Local energies of the spin-(1, ½) XYZ chain with single-ion anisotropy

Each cell n ∈ ℤ has spins aₙ and bₙ of lengths 1 and ½ (ħ = 1), and

H = Σₙ [−aˣₙbˣₙ − bˣₙaˣₙ₊₁ − 0.25 (aʸₙbʸₙ + bʸₙaʸₙ₊₁) − 2 (aᶻₙbᶻₙ + bᶻₙaᶻₙ₊₁) − 0.5 (aᶻₙ)²].

Bound the ground-state energy per cell, e, by Barta's inequality with Jastrow functions.

Bounds are rounded outwards (lower ones down, upper ones and ⟨H⟩ up), but values after ≈ are rounded to the nearest. Gaps come from the printed bounds.

No off-diagonal element in the z basis is positive. The ground state is then nonnegative, so for any ψ > 0, e is an average of the local energy Hψ/ψ per cell over configurations, and at least its minimum. For spins of length s and z component m, put ψ = φ Π √binomial(2s, s + m). A step from m to m ± 1 then contributes s ∓ m in place of a square root. A pattern lists the sites in the order a₁, b₁, a₂, … and repeats. In patterns, +, 0 and − are m = 1, 0 and −1.

For φ = 1 the local energy is −3.25 on +↑, 0.25 on +↓, −1 on 0↑, −1.5 on +↑+↓ and −2.125 on +↑0↑, and a search of all patterns finds nothing lower than −3.25.

For φ = Πₙ u^((aᶻₙ)²), lowering aᶻₙ and lowering bᶻₙ multiplies φ by u^(−2aᶻₙ + 1); lowering aᶻₙ and raising bᶻₙ, by u^(−2aᶻₙ + 1); lowering bᶻₙ and lowering aᶻₙ₊₁, by u^(−2aᶻₙ₊₁ + 1); lowering bᶻₙ and raising aᶻₙ₊₁, by u^(2aᶻₙ₊₁ + 1) (with the values before the move).

pattern | local energy | at u = 5/2
+↑ | −2.5 − 0.75u⁻¹ | −2.8000
+↓ | 1.5 − 1.25u⁻¹ | 1.0000
0↑ | −u | −2.5000
+↑+↓ | −0.5 − u⁻¹ | −0.9000
+↑0↑ | −1.25 − 0.375u⁻¹ − 0.5u | −2.6500

Each piece of the local energy depends on at most two consecutive spins, so a configuration is a path through overlapping words, and the lowest is a cycle. The table shows a few, including the lowest from a search of them all, the pattern +↑, so e ≥ −2.8.

For φ = Πₙ u^((aᶻₙ)²) v^(2 (aᶻₙbᶻₙ + bᶻₙaᶻₙ₊₁)), lowering aᶻₙ and lowering bᶻₙ multiplies φ by u^(−2aᶻₙ + 1) v^(−2bᶻₙ₋₁ − 2aᶻₙ − 2aᶻₙ₊₁ + 1); lowering aᶻₙ and raising bᶻₙ, by u^(−2aᶻₙ + 1) v^(−2bᶻₙ₋₁ + 2aᶻₙ + 2aᶻₙ₊₁ − 1); lowering bᶻₙ and lowering aᶻₙ₊₁, by u^(−2aᶻₙ₊₁ + 1) v^(−2aᶻₙ − 2aᶻₙ₊₁ − 2bᶻₙ₊₁ + 1); lowering bᶻₙ and raising aᶻₙ₊₁, by u^(2aᶻₙ₊₁ + 1) v^(−2aᶻₙ − 2aᶻₙ₊₁ + 2bᶻₙ₊₁ − 1).

pattern | local energy | at u = 2, v = 3/2
+↑ | −2.5 − 0.75u⁻¹v⁻⁴ | −2.5741
+↓ | 1.5 − 1.25u⁻¹v⁴ | −1.6641
0↑ | −u | −2.0000
+↑+↓ | −0.5 − 0.375u⁻¹v⁻² − 0.625u⁻¹v² | −1.2865
0↑0↓ | −0.625uv⁻² − 0.375uv² | −2.2431
+↓0↑−↑0↓ | 0.75 − 0.625u⁻¹v² − 0.3125u − 0.1875uv⁴ | −2.4766

With words of four spins, the search finds no cycle below the pattern +↑, so e ≥ −139/54 ≈ −2.5741.

For φ = Πₙ u^((aᶻₙ)²) v^(2 (aᶻₙbᶻₙ + bᶻₙaᶻₙ₊₁)) w^(aᶻₙaᶻₙ₊₁) t^(2 bᶻₙbᶻₙ₊₁), lowering aᶻₙ and lowering bᶻₙ multiplies φ by u^(−2aᶻₙ + 1) v^(−2bᶻₙ₋₁ − 2aᶻₙ − 2aᶻₙ₊₁ + 1) w^(−aᶻₙ₋₁ − aᶻₙ₊₁) t^(−2bᶻₙ₋₁ − 2bᶻₙ₊₁); lowering aᶻₙ and raising bᶻₙ, by u^(−2aᶻₙ + 1) v^(−2bᶻₙ₋₁ + 2aᶻₙ + 2aᶻₙ₊₁ − 1) w^(−aᶻₙ₋₁ − aᶻₙ₊₁) t^(2bᶻₙ₋₁ + 2bᶻₙ₊₁); lowering bᶻₙ and lowering aᶻₙ₊₁, by u^(−2aᶻₙ₊₁ + 1) v^(−2aᶻₙ − 2aᶻₙ₊₁ − 2bᶻₙ₊₁ + 1) w^(−aᶻₙ − aᶻₙ₊₂) t^(−2bᶻₙ₋₁ − 2bᶻₙ₊₁); lowering bᶻₙ and raising aᶻₙ₊₁, by u^(2aᶻₙ₊₁ + 1) v^(−2aᶻₙ − 2aᶻₙ₊₁ + 2bᶻₙ₊₁ − 1) w^(aᶻₙ + aᶻₙ₊₂) t^(−2bᶻₙ₋₁ − 2bᶻₙ₊₁).

pattern | local energy | at u = 8/5, v = 13/9, w = 16/11, t = 16/15
+↑ | −2.5 − 0.75u⁻¹v⁻⁴w⁻²t⁻² | −2.54473
+↓ | 1.5 − 1.25u⁻¹v⁴w⁻²t⁻² | 0.0872
0↑ | −ut⁻² | −1.4063
+↑+↓ | −0.5 − 0.375u⁻¹v⁻²w⁻²t² − 0.625u⁻¹v²w⁻²t² | −0.9987
+↑0↓ | −0.25 − 0.5u⁻¹t² − 0.15625uv⁻⁴w²t² − 0.25uw⁻²t² − 0.09375uv⁴w²t² | −2.5307
0↑−↑0↓−↓ | −0.25 − 0.1875u⁻¹v⁻² − 0.3125u⁻¹v² − 0.15625uv⁻⁴w² − 0.25uw⁻² − 0.09375uv⁴w² | −2.4057

With words of six spins, the search finds no cycle below the pattern +↑, so e ≥ −2.5448.

A matrix-product state of bond dimension 16 gives e ≤ −2.532912. Each row below optimizes one factor for every product of z components of its type and of even degree. Distances count places in the order above. The factors printed above were simplified, so a row of the same type can do better. A gap is the distance to −2.532912 as a fraction of that bound's depth below the infinite-temperature energy of −1/3.

products | factors | e ≥ | gap | some lowest patterns | ⟨H⟩ in ψ | time
one site | 1 | −2.771 | 11% | +↑, 0↓ | −1.081 | 0.01 s
pairs, distance ≤ 1 | 3 | −2.570 | 1.7% | +↑, 0↑0↓, +↓0↑−↑0↓ | −1.985 | 0.01 s
pairs, distance ≤ 2 | 5 | −2.544 | 0.50% | +↑, +↑0↓, 0↓−↑ | −2.255 | 0.01 s
pairs, distance ≤ 3 | 7 | −2.5398 | 0.31% | +↑, −↓, +↑−↑ | −2.294 | 0.04 s
pairs, distance ≤ 4 | 9 | −2.5378 | 0.22% | +↑, −↓, +↑+↑0↓ | −2.311 | 0.2 s
degree ≤ 4, distance ≤ 2 | 9 | −2.5367 | 0.17% | +↑, 0↑, −↑ | −2.382 | 0.05 s
degree ≤ 4, distance ≤ 3 | 19 | −2.5353 | 0.11% | +↑, +↓, 0↑ | −2.419 | 0.1 s

So local energies and that state give −2.5353 ≤ e ≤ −2.532912. The lower bound comes from the optimized factors of the row “degree ≤ 4, distance ≤ 3”, by a separate certificate that is not printed. For comparison, locally translation-invariant density matrices on six spins give e ≥ −2.532967 (0.3 s), a gap of 0.000055, which is 43 times narrower than the 0.002388 of local energies. Altogether, with those density matrices, −2.532967 ≤ e ≤ −2.532912.